The scattering length of the finite-range potential r²(1 − r⁴)² in the s wave, bounded by its Born series

In the continuum in three dimensions, H = −∇² + g v(r) (ħ = 1, mass ½), with v(r) = r²(1 − r⁴)² for r < 1 and v = 0 beyond. At zero energy and ℓ = 0 the radial function R approaches 1 − a/r. How tightly do N Born terms confine a at g = 20 and g = −8.2, and what changes with ℓ = 1?

Bounds are rounded outwards (lower ones down, upper ones up), as is the limit on the eigenvalues x, but coefficients in formulas go to the nearest. Percentages, except shares of μ, come from the printed numbers.

Expand R = Σ(−g)ⁿfₙ from the free solution f₀ = 1. Later orders are bounded and solve −fₙ₊₁″ − 2fₙ₊₁′/r = v fₙ with fₙ₊₁′(1) = −fₙ₊₁(1). Then a = m₀g − m₁g² + m₂g³ − …, with mₙ = fₙ₊₁(1).

v f₀ = r² − 2r⁶ + r¹⁰
f₁ = 1/12 − r⁴/20 + r⁸/36 − r¹²/156
m₀ = 32/585 ≈ 0.05470085
v f₁ = r²/12 − 13r⁶/60 + 19r¹⁰/90 − 131r¹⁴/1170 + 19r¹⁸/468 − r²²/156
f₂ = 343/56160 − r⁴/240 + 13r⁸/4320 − 19r¹²/14040 + 131r¹⁶/318240 − 19r²⁰/196560 + r²⁴/93600
m₁ = 4096/1044225 ≈ 0.003922526
m₂ ≈ 0.0002836953, m₃ ≈ 0.00002052928, m₄ ≈ 1.485634×10⁻⁶

These are moments of a positive measure μ on the eigenvalues x of the Birman–Schwinger kernel K = √v (−∇²)⁻¹ √v, and a = ∫ g dμ/(1 + gx). Here Tr K = 1/12 ≈ 0.083333, which exceeds each x, so 0 < x < 1/12. For g > −12, Jensen's inequality for dμ shows that (32g/585)/(1 + 128g/1785) is below a for repulsion and above it for attraction. For x dμ it gives a ≤ 32g/585 − (4096g²/1044225)/(1 + 0.0723247g). For (1 − 12x)dμ, whose mean is (m₁ − 12m₂)/(m₀ − 12m₁) ≈ 0.0679090, it gives a ≥ 0.0412256g/(1 + 0.0679090g) + 0.0134753g/(1 + g/12). With m₀m₂ − m₁² ≈ 1.3217×10⁻⁷, m₀m₃ − m₁m₂ ≈ 1.0166×10⁻⁸ and m₁m₃ − m₂² ≈ 4.3575×10⁻¹¹, the two-point Gauss rule sharpens the first formula to (32g/585 + 0.000285196g²)/(1 + 0.0769224g + 0.000329701g²). Decimals are shown rounded, while these formulas, the Born sums and the bounds use unrounded ones. The tables use such rules for N moments, fixing nodes at the ends of the range as needed (Radau, Lobatto), and gaps are relative to a as found by direct integration.

At g = 20 the series diverges, its radius being below m₀/m₁ ≈ 13.95:
N | Born sum | lower | upper | gap
1 | 1.094 | 0.410 | 1.095 | 151%
2 | −0.4750 | 0.4494 | 0.506 | 13%
3 | 1.795 | 0.4507 | 0.45269 | 0.44%
4 | −1.490 | 0.4524145 | 0.45258 | 0.037%
5 | 3.264 | 0.4524156 | 0.452417372 | 0.00039%
Direct integration (uncertified) gives 0.452417295, so the upper bound has 98% of the slack at N = 4. The hard sphere's a ≤ 1 beats the upper bound up to N = 1.

At g = −8.2 the sector has no bound state, since 8.2 < 12:
N | Born sum | lower | upper | gap
1 | −0.4485 | −1.42 | −0.44 | 89%
2 | −0.7123 | −1.29 | −1.0887 | 18%
3 | −0.8687 | −1.112 | −1.09668 | 1.4%
4 | −0.9615 | −1.09764 | −1.0969973 | 0.059%
5 | −1.017 | −1.0970022 | −1.096998882 | 0.00030%
Direct integration (uncertified) gives −1.096998901, so the four-term sum misses by 12% and the Gauss rule by 0.00015%.

With ℓ = 1, R approaches r − a/r², R/r = Σ(−g)ⁿfₙ, f₀ = 1 and −fₙ₊₁″ − 4fₙ₊₁′/r = v fₙ with fₙ₊₁′(1) = −3fₙ₊₁(1):
v f₀ = r² − 2r⁶ + r¹⁰
f₁ = 1/36 − r⁴/28 + r⁸/44 − r¹²/180
m₀ = 32/3465 ≈ 0.009235209
v f₁ = r²/36 − 23r⁶/252 + 169r¹⁰/1386 − 601r¹⁴/6930 + 67r¹⁸/1980 − r²²/180
f₂ = 107/184800 − r⁴/1008 + 23r⁸/22176 − 169r¹²/249480 + 601r¹⁶/2106720 − 67r²⁰/910800 + r²⁴/116640
m₁ = 4096/24530121 ≈ 0.0001669784
m₂ ≈ 3.180550×10⁻⁶, m₃ ≈ 6.106183×10⁻⁸
Now Tr K = 1/36 ≈ 0.027778 and Tr K² = 241/623700 ≈ 0.00038640, so 0 < x < 1/50. For g > −50, 0.00160719g/(1 + 0.00897096g) + 0.00762802g/(1 + g/50) ≤ a ≤ 32g/3465 − (4096g²/24530121)/(1 + 0.0190477g). At g = 20 that is 0.136225 ≤ a ≤ 0.136339, around the integrated 0.13630043, a gap of 0.084% instead of 0.44%. The Gauss rule (32g/3465 + 0.0000363681g²)/(1 + 0.0220186g + 0.0000537163g²) gives a ≥ 0.13630004. Numerically, the largest x is 1/52.00 instead of 1/13.82, and its share of μ 93% instead of 99%.